Choosing moments to bound the energy of a seven-site cluster with 12 bonds in the Hubbard model

The seven sites have one orbital each, and the 12 bonds are 1–2–…–7, 1–4, 1–6, 2–4, 2–6, 3–6 and 4–7. The Hamiltonian is H = −t Σ hᵢⱼ + U Σ nᵢ↑nᵢ↓, where hᵢⱼ = Σσ (c†ᵢσ cⱼσ + h.c.) hops along a bond. Here t = 1 and U = 3, so energies are in units of t.

E₀ is the lowest energy of this finite lattice model with seven electrons. Which of nine families of constraints raise a lower bound on it most cheaply?

Bounds are rounded outwards (lower ones down, upper ones up), and in the table of candidates, shares between 1.5% and 2% are rounded down. Unless stated otherwise, gaps and percentages come from the printed numbers.

The one-electron levels are −3.685, −0.553, 0 (three times), 1.367 and 2.871, so seven free electrons leave an open shell, with three in the three orbitals at 0, at a total of −8.48. With the interaction, the best determinant found gives E₀ ≤ −4.8466, and a Lanczos vector of spin 1/2 over 1225 determinants gives E₀ ≤ −5.2059. Their difference, 0.3593, serves as the correlation energy.

A ground state chosen with total Sᶻ = ½ makes the matrix ⟨A†B⟩ positive semidefinite for A, B in any list of operators, and has ⟨A†(Σnᵢ − 7)⟩ = ⟨A†(Sᶻ − ½)⟩ = 0, so the least ⟨H⟩ under these conditions is a lower bound. The first list has 1, cᵢσ, nᵢ, nᵢ↑nᵢ↓, cᵢ↑cᵢ↓, the spins Sᵢ and their adjoints. Averaging over the eight permutations of the sites that preserve H leaves 120 unknown moments, and the bound is −8.4267. No state has the optimal moments found. They make site 2 empty, single and double with probabilities p₀ = 0.000, p₁ = 1.000 and p₂ = 0.000, for which Cauchy–Schwarz limits √(⟨h₁₂⟩² + ⟨h₂₃⟩² + ⟨h₂₄⟩² + ⟨h₂₆⟩²) to √(8p₁)(√p₀ + √p₂) = 0.00, yet they have √(1.159² + 1.159² + 0.496² + 0.496²) = 1.78.

At site 1 the equations of motion are
  [c₁↑, H] = −c₂↑ − c₄↑ − c₆↑ + 3n₁↓c₁↑,
  [n₁↓c₁↑, H] = 3n₁↓c₁↑ − (n₁↓c₂↑ − S⁻₁c₂↓ + c†₂↓c₁↑c₁↓) − (n₁↓c₄↑ − S⁻₁c₄↓ + c†₄↓c₁↑c₁↓) − (n₁↓c₆↑ − S⁻₁c₆↓ + c†₆↓c₁↑c₁↓).
They suggest some of these nine candidates, each taken together with adjoints, spin-rotated images and i ↔ j:
- Hubbard operators: nᵢ↓cᵢ↑ on the 7 sites
- bond hops: c†ᵢσ cⱼσ′ on the 12 bonds
- spin-dressed electrons: Sᶻᵢcⱼ↑ + S⁻ᵢcⱼ↓ on the 12 bonds
- pair-dressed holes: c†ⱼ↓cᵢ↑cᵢ↓ on the 12 bonds
- spin-3/2 operators: S⁺ᵢcⱼ↓ on the 12 bonds
- spin twists: Sᵢ×Sⱼ on the 12 bonds
- distant spin dressings: Sᶻᵢcₖ↑ + S⁻ᵢcₖ↓ on the 9 pairs i, k two bonds apart
- two-site density matrices: ρ ⪰ 0 on the 12 bonds
- three-site density matrices: ρ ⪰ 0 on the 26 connected triples

Each round tries every candidate left. The table gives the share of the remaining gap that it closes, and in brackets the moments that it adds. Of those that close at least 2% and a third of the round's largest share, the best per added moment is kept. A row ends when its family is kept. We stop after six rounds. Figures for sets whose bounds aren't printed use unrounded values.

candidate | round 1 | round 2 | round 3 | round 4 | round 5 | round 6
Hubbard operators | 73% (48)
bond hops | 55% (242) | 1% (226) | 9% (201) | 2% (138) | 1.6% (59) | 3% (59)
spin-dressed electrons | 0% (213) | 58% (239) | 77% (347)
pair-dressed holes | 29% (174) | 2% (214) | 5% (315) | 11% (363) | 27% (201)
spin-3/2 operators | 0% (318) | 0.1% (348) | 0.2% (453) | 8% (278) | 9% (191) | 10% (243)
spin twists | 0% (58) | 0% (58) | 0.1% (58) | 0.1% (36) | 0.1% (14) | 0% (14)
distant spin dressings | 0% (150) | 56% (163)
two-site density matrices | 26% (24) | 0% (0) | 1% (0) | 0.1% (0) | 0% (0) | 0% (0)
three-site density matrices | 61% (1119) | 62% (1071) | 34% (1031) | 31% (822)

round | added | moments | largest block | seconds for the kept set | E₀ ≥ | gap/correlation energy
1 | Hubbard operators | 168 | 11 | 0.07 | −6.0898 | 246%
2 | distant spin dressings | 331 | 15 | 0.2 | −5.5932 | 108%
3 | spin-dressed electrons | 678 | 23 | 0.6 | −5.2953 | 25%
4 | three-site density matrices | 1500 | 23 | 3.1 | −5.2674 | 17%
5 | pair-dressed holes | 1701 | 31 | 4.7 | −5.2506 | 12%
6 | spin-3/2 operators | 1944 | 39 | 7.1 | −5.2462 | 11%

The spin-dressed electrons work together with the Hubbard operators: they raise the bound by under 0.001 in round 1, but by 0.514 in round 2. Once the distant spin dressings are in, the gain from three-site density matrices falls from 0.546 to 0.131. Leaving one family out of the final set multiplies its gap by 16 (Hubbard operators), 2.1 (distant spin dressings), 4.7 (spin-dressed electrons), 1.84 (three-site density matrices), 1.40 (pair-dressed holes) and 1.11 (spin-3/2 operators).

Here are some uncertified moments of the optima found, beside the symmetry-averaged trial state's. Spin correlations are left out where the energy needn't fix them yet.

moment | round 1 | round 2 | round 6 | trial state
⟨n₁⟩ | 1.004 | 0.986 | 0.946 | 0.939
⟨n₂⟩ | 0.941 | 0.949 | 0.944 | 0.939
⟨n₄⟩ | 1.004 | 1.003 | 0.998 | 0.997
⟨n₅⟩ | 1.021 | 1.037 | 1.084 | 1.094
⟨n₁↑n₁↓⟩ | 0.077 | 0.077 | 0.075 | 0.072
⟨n₂↑n₂↓⟩ | 0.092 | 0.090 | 0.112 | 0.116
⟨n₄↑n₄↓⟩ | 0.097 | 0.107 | 0.115 | 0.115
⟨n₅↑n₅↓⟩ | 0.072 | 0.088 | 0.140 | 0.148
⟨h₁₂⟩ | 0.961 | 0.923 | 1.003 | 1.025
⟨h₁₄⟩ | 0.510 | 0.480 | 0.460 | 0.445
⟨h₂₄⟩ | 0.512 | 0.499 | 0.354 | 0.342
⟨h₄₅⟩ | 0.714 | 0.682 | 0.752 | 0.763
⟨S₁·S₂⟩ | – | – | −0.287 | −0.292
⟨S₁·S₄⟩ | – | – | −0.148 | −0.129
⟨S₂·S₄⟩ | – | – | 0.047 | 0.049
⟨S₄·S₅⟩ | – | – | −0.303 | −0.322

The mean occupations per one-electron orbital, each rounded on its own, are:

level | round 1 | round 2 | round 6 | trial state
−3.685 | 1.984 | 1.960 | 1.941 | 1.936
−0.553 | 1.621 | 1.612 | 1.739 | 1.774
0.000 | 1.056 | 1.024 | 1.008 | 1.000
1.367 | 0.194 | 0.269 | 0.199 | 0.188
2.871 | 0.035 | 0.089 | 0.098 | 0.102

With the multipliers checked in interval arithmetic, the families kept give −5.2462 ≤ E₀ ≤ −5.2059. For other values of U, here is the bracket with the first list and Hubbard operators, and the share of it that one more family closes.

U | −8 | −2 | 1 | 2 | 4 | 8 | 16
E₀ ≤ | −28.714 | −12.898 | −7.174 | −6.087 | −4.503 | −2.829 | −1.559
E₀ ≥ | −30.282 | −13.558 | −7.518 | −6.734 | −5.555 | −4.050 | −2.505
bond hops | 1% | 5% | 0% | 0% | 2% | 4% | 4%
spin-dressed electrons | 9% | 10% | 54% | 56% | 61% | 71% | 80%
pair-dressed holes | 16% | 16% | 3% | 3% | 3% | 3% | 3%
spin-3/2 operators | 3% | 1% | 0.3% | 0.2% | 0.1% | 0.3% | 0.4%
spin twists | 0% | 0% | 0% | 0% | 0% | 0% | 0%
distant spin dressings | 20% | 40% | 74% | 64% | 50% | 34% | 19%
two-site density matrices | 13% | 5% | 0.1% | 0% | 0.1% | 2% | 6%
three-site density matrices | 55% | 66% | 72% | 66% | 60% | 61% | 64%